Quantum Max Cut on a fan of 7 triangles

On 9 qubits, hᵢⱼ = (1 − SWAPᵢⱼ)/2 projects on a singlet. Bound the top eigenvalue λ of Σ hᵢⱼ over the 15 edges 1–2, 1–9, 2–3, 2–9, 3–4, 3–9, 4–5, 4–9, 5–6, 5–9, 6–7, 6–9, 7–8, 7–9, 8–9.

Bounds are rounded outwards (lower ones down, upper ones up). Percentages come from the printed bounds, and the share of λ that the matching achieves is rounded down.

Any state's score bounds λ from below. A maximum cut, {1,3,5,7,9} | {2,4,6,8}, misses 1–9, 3–9, 5–9, 7–9, and scores 11/2 as a product state. Singlets on the matching 1–9, 3–4, 5–6, 7–8 leave 1/4 on the other edges, and score 4 + 11/4 = 6.75.

From above, a star of d edges has Σh ≤ (d+1)/2, so the positive parts of 2⟨h⟩ − 1 form a fractional matching. Its dual, yᵢ + yⱼ ≥ 1 with y = 1/2 on every vertex, gives λ ≤ (15 + 4.5)/2 = 9.75.

Squares of Hermitian operators are nonnegative, and expand by h² = h and {hᵢⱼ, hᵢₖ} = (hᵢⱼ + hᵢₖ − hⱼₖ)/2. Images are under (1 8)(2 7)(3 6)(4 5).
  (6 − 4(h₁₂ + h₂₃) − h₂₉)² = 36 − 22(h₁₂ + h₂₃) − 7h₂₉ − 8h₁₃ − 2(h₁₉ + h₃₉), weight 3, 2 images
  (2 − (h₂₃ + h₃₄ + h₃₉))² = 4 − 2(h₂₃ + h₃₄ + h₃₉) − 0.5(h₂₄ + h₂₉ + h₄₉), weight 99, 2 images
  (6 − 3(h₃₄ + h₄₉) − 4h₄₅)² = 36 − 16.5(h₃₄ + h₄₉) − 20h₄₅ − 6(h₃₅ + h₅₉) − 4.5h₃₉, weight 4, 2 images
  (7 − 3(h₁₉ + h₈₉) − 2(h₃₉ + h₆₉) − (h₄₉ + h₅₉))² ≤ 49 − 19.5(h₁₉ + h₈₉) − 14(h₃₉ + h₆₉) − 7.5(h₄₉ + h₅₉) − (h₃₄ + h₅₆) − 0.5h₄₅ (non-edges dropped), weight 3
  (3 − 2(h₁₂ + h₁₉ + h₂₉))² = 9 − 6(h₁₂ + h₁₉ + h₂₉), weight 33, 2 images
  (3 − 2(h₄₅ + h₄₉ + h₅₉))² = 9 − 6(h₄₅ + h₄₉ + h₅₉), weight 17
The weighted sum is ≥ 0, with constant 2×3×36 + 2×99×4 + 2×4×36 + 3×49 + 2×33×9 + 17×9 = 2190. Dropping non-edges, each coefficient of −h should reach 264:
  1–2, 7–8: 3×22 + 33×6 = 264
  1–9, 8–9: 3×2 + 3×19.5 + 33×6 = 262.5, short by 1.5 each
  2–3, 6–7: 3×22 + 99×2 = 264
  2–9, 7–9: 3×7 + 99×0.5 + 33×6 = 268.5
  3–4, 5–6: 99×2 + 4×16.5 + 3×1 = 267
  3–9, 6–9: 3×2 + 99×2 + 4×4.5 + 3×14 = 264
  4–5: 2×4×20 + 3×0.5 + 17×6 = 263.5, short by 0.5
  4–9, 5–9: 99×0.5 + 4×16.5 + 4×6 + 3×7.5 + 17×6 = 264
Since h ≤ 1, λ ≤ (2190 + 3.5)/264 < 8.3088.

Diagonalization certifies 7.73224 ≤ λ ≤ 7.73225. Measured from the lower end, the stars are 26% off and these squares 7.5%. At level k of a hierarchy, a semidefinite program finds the best sum of squares of degree-k polynomials in Paulis or swaps:
  Pauli level 1 (20 moments): λ ≤ 10.0702, 30% off
  swap level 1 (218 moments): λ ≤ 7.8462, 1.5% off
  Pauli level 2 (218 moments, 0.1 s): λ ≤ 7.7610, 0.37% off
  swap level 1 plus products of two edges (601 moments, 0.9 s): λ ≤ 7.73225, <0.001% off

Uncertified ⟨h⟩ at swap level 1 (in brackets, the top eigenstate), for one edge of each symmetry class: 0.73 (0.72) on 1–2, 0.56 (0.56) on 1–9, 0.71 (0.73) on 2–3, 0.18 (0.14) on 2–9, 0.61 (0.50) on 3–4, 0.45 (0.49) on 3–9, 0.77 (0.84) on 4–5, 0.29 (0.30) on 4–9. The relaxation puts 7.531 on the 21 pairs within {1…6,9}, where a total spin ≥ 1/2 allows (7 − 1)(7 + 3)/8 = 7.5. That constraint with its symmetry images gives 7.8441, closing 2% of the gap.

Total spin 9/2 scores 0. For each lower total spin S, the top eigenvalue, and its bound from swap level 1 with ⟨hS²⟩ = S(S+1)⟨h⟩ imposed:
  S = 7/2, irrep [8,1], dimension 9 − 1 = 8: 4.5; bound 4.501
  S = 5/2, irrep [7,2], dimension 36 − 9 = 27: x/2 ≈ 5.924, where x⁴ − 40x³ + 596x² − 3920x + 9602 = 0; bound 5.951
  S = 3/2, irrep [6,3], dimension 84 − 36 = 48: 7.082; bound 7.221
  S = 1/2, irrep [5,4], dimension 126 − 84 = 42: 7.732; bound 7.826
Only S = 1/2 has a bound reaching λ.

By the printed squares alone, the matching achieves 6.75/8.3088 ≥ 81.2% of λ.